Kerr modes with pair creation on an open chain of four sites

The a are boson annihilation operators, with no limit on the numbers n = a†a. Enclose the lowest eigenvalue E₀ of
  (a) H = −4a₁†a₁ + 4a₂†a₂ + 4a₃†a₃ − 4a₄†a₄ + a₁†²a₁² + 3a₂†²a₂² + 3a₃†²a₃² + a₄†²a₄² − (3a₁a₂ + 8a₁² + 3a₂a₃ + 3a₂² + 3a₃a₄ + 3a₃² + 8a₄² + h.c.)
  (b) H = a₁†a₁ + 6a₂†a₂ + 6a₃†a₃ + a₄†a₄ + a₁†²a₁² + 2a₂†²a₂² + 2a₃†²a₃² + a₄†²a₄² − (3a₁a₂ + 6a₁² + 6a₂a₃ + 4a₂² + 3a₃a₄ + 4a₃² + 6a₄² + h.c.)
  (c) H = 6a₁†a₁ + a₂†a₂ + a₃†a₃ + a₄†a₄ + 2a₁†²a₁² + 2a₂†²a₂² + a₃†²a₃² + 3a₄†²a₄² − (2a₁a₂ + 2a₂a₃ + 4a₂² + 4a₃a₄ + 6a₃² + 4a₄² + h.c.)
  (d) H = 2a₁†a₁ + 2a₄†a₄ + 3a₁†²a₁² + a₂†²a₂² + a₃†²a₃² + 3a₄†²a₄² − (a₁a₂ + 12a₁² + a₂a₃ + 4a₂² + a₃a₄ + 4a₃² + 12a₄² + h.c.)

Bounds are rounded outwards (lower ones down, upper ones up). Percentages come from the rounded numbers as printed.

(a) With |A|² = A†A, put each term that changes the n's into a square:
  (3/2)|a₁ − 2a₂†|² = 6 + (3/2)a₁†a₁ + 6a₂†a₂ − (3a₁a₂ + h.c.)
  3|a₂ − a₃†|² = 3 + 3a₂†a₂ + 3a₃†a₃ − (3a₂a₃ + h.c.)
  (3/2)|2a₃ − a₄†|² = 3/2 + 6a₃†a₃ + (3/2)a₄†a₄ − (3a₃a₄ + h.c.)
  (8/11)|−11 + a₁²|² = 88 + (8/11)a₁†²a₁² − (8a₁² + h.c.)
  (3/2)|−2 + a₂²|² = 6 + (3/2)a₂†²a₂² − (3a₂² + h.c.)
  (3/2)|−2 + a₃²|² = 6 + (3/2)a₃†²a₃² − (3a₃² + h.c.)
  (8/11)|−11 + a₄²|² = 88 + (8/11)a₄†²a₄² − (8a₄² + h.c.)
Since a†²a² = n(n − 1), what is left is −397/2 and a function of each whole number n:
  (3/11)n₁(n₁ − 1) − (11/2)n₁ ≥ −61/2, at n₁ = 11
  (3/2)n₂(n₂ − 1) − 5n₂ ≥ −7, at n₂ = 2
  (3/2)n₃(n₃ − 1) − 5n₃ ≥ −7, at n₃ = 2
  (3/11)n₄(n₄ − 1) − (11/2)n₄ ≥ −61/2, at n₄ = 11
The squares are nonnegative, so adding all this gives E₀ ≥ −547/2 = −273.5.

For an upper bound, take coherent states with α = (3.2, 1.4, 1.4, 3.2), which replace each a and a† by its α. Then ⟨H⟩ = −4·10.24 + 4·1.96 + 4·1.96 − 4·10.24 + 104.8576 + 3·3.8416 + 3·3.8416 + 104.8576 − 6·4.48 − 16·10.24 − 6·1.96 − 6·1.96 − 6·4.48 − 6·1.96 − 16·10.24 = −250.1952.

Hence −273.5 ≤ E₀ ≤ −250.1952, a gap of 9.3% of the trial energy's depth below the vacuum (at 0).

(b) Take
  (3/20)|4a₁ − 5a₂†|² = 15/4 + (12/5)a₁†a₁ + (15/4)a₂†a₂ − (3a₁a₂ + h.c.)
  6|a₂ − a₃†|² = 6 + 6a₂†a₂ + 6a₃†a₃ − (6a₂a₃ + h.c.)
  (1/4)|4a₃ − 3a₄†|² = 9/4 + 4a₃†a₃ + (9/4)a₄†a₄ − (3a₃a₄ + h.c.)
  (6/7)|−7 + a₁²|² = 42 + (6/7)a₁†²a₁² − (6a₁² + h.c.)
  (4/3)|−3 + a₂²|² = 12 + (4/3)a₂†²a₂² − (4a₂² + h.c.)
  (4/3)|−3 + a₃²|² = 12 + (4/3)a₃†²a₃² − (4a₃² + h.c.)
  (6/7)|−7 + a₄²|² = 42 + (6/7)a₄†²a₄² − (6a₄² + h.c.)
What is left is −120 and
  (1/7)n₁(n₁ − 1) − (7/5)n₁ ≥ −29/7, at n₁ = 5
  (2/3)n₂(n₂ − 1) − (15/4)n₂ ≥ −29/4, at n₂ = 3
  (2/3)n₃(n₃ − 1) − 4n₃ ≥ −8, at n₃ = 3
  (1/7)n₄(n₄ − 1) − (5/4)n₄ ≥ −95/28, at n₄ = 5
So E₀ ≥ −1999/14 ≥ −142.7858.

For an upper bound, take coherent states with α = (2.6, 1.8, 1.8, 2.6). Then ⟨H⟩ = 6.76 + 6·3.24 + 6·3.24 + 6.76 + 45.6976 + 2·10.4976 + 2·10.4976 + 45.6976 − 6·4.68 − 12·6.76 − 12·3.24 − 8·3.24 − 6·4.68 − 8·3.24 − 12·6.76 = −123.3344.

Hence −142.7858 ≤ E₀ ≤ −123.3344, a gap of 16% of the trial energy's depth below the vacuum (at 0).

(c) Take
  (2/3)|3a₁ − a₂†|² = 2/3 + 6a₁†a₁ + (2/3)a₂†a₂ − (2a₁a₂ + h.c.)
  (1/3)|3a₂ − 2a₃†|² = 4/3 + 3a₂†a₂ + (4/3)a₃†a₃ − (2a₂a₃ + h.c.)
  (1/3)|3a₃ − 4a₄†|² = 16/3 + 3a₃†a₃ + (16/3)a₄†a₄ − (4a₃a₄ + h.c.)
  (2/5)|−5 + 2a₂²|² = 10 + (8/5)a₂†²a₂² − (4a₂² + h.c.)
  (3/4)|−8 + a₃²|² = 48 + (3/4)a₃†²a₃² − (6a₃² + h.c.)
  2|−2 + a₄²|² = 8 + 2a₄†²a₄² − (4a₄² + h.c.)
What is left is −220/3 and
  2n₁(n₁ − 1) ≥ 0, at n₁ = 0
  (2/5)n₂(n₂ − 1) − (8/3)n₂ ≥ −88/15, at n₂ = 4
  (1/4)n₃(n₃ − 1) − (10/3)n₃ ≥ −77/6, at n₃ = 7
  n₄(n₄ − 1) − (13/3)n₄ ≥ −7, at n₄ = 3
So E₀ ≥ −2971/30 ≥ −99.0334.

For an upper bound, take coherent states with α = (0.4, 1.6, 2.6, 1.6). Then ⟨H⟩ = 6·0.16 + 2.56 + 6.76 + 2.56 + 2·0.0256 + 2·6.5536 + 45.6976 + 3·6.5536 − 4·0.64 − 4·4.16 − 8·2.56 − 8·4.16 − 12·6.76 − 8·2.56 = −83.2032.

Hence −99.0334 ≤ E₀ ≤ −83.2032, a gap of 19% of the trial energy's depth below the vacuum (at 0).

(d) Take
  (1/2)|2a₁ − a₂†|² = 1/2 + 2a₁†a₁ + (1/2)a₂†a₂ − (a₁a₂ + h.c.)
  |a₂ − a₃†|² = 1 + a₂†a₂ + a₃†a₃ − (a₂a₃ + h.c.)
  (1/2)|a₃ − 2a₄†|² = 2 + (1/2)a₃†a₃ + 2a₄†a₄ − (a₃a₄ + h.c.)
  3|−4 + a₁²|² = 48 + 3a₁†²a₁² − (12a₁² + h.c.)
  (4/5)|−5 + a₂²|² = 20 + (4/5)a₂†²a₂² − (4a₂² + h.c.)
  (4/5)|−5 + a₃²|² = 20 + (4/5)a₃†²a₃² − (4a₃² + h.c.)
  3|−4 + a₄²|² = 48 + 3a₄†²a₄² − (12a₄² + h.c.)
What is left is −279/2 and
  nothing on site 1
  (1/5)n₂(n₂ − 1) − (3/2)n₂ ≥ −18/5, at n₂ = 4
  (1/5)n₃(n₃ − 1) − (3/2)n₃ ≥ −18/5, at n₃ = 4
  nothing on site 4
So E₀ ≥ −1467/10 = −146.7.

For an upper bound, take coherent states with α = (2, 2, 2, 2). Then ⟨H⟩ = 2·4 + 2·4 + 3·16 + 16 + 16 + 3·16 − 2·4 − 24·4 − 2·4 − 8·4 − 2·4 − 8·4 − 24·4 = −136.

Hence −146.7 ≤ E₀ ≤ −136, a gap of 7.9% of the trial energy's depth below the vacuum (at 0).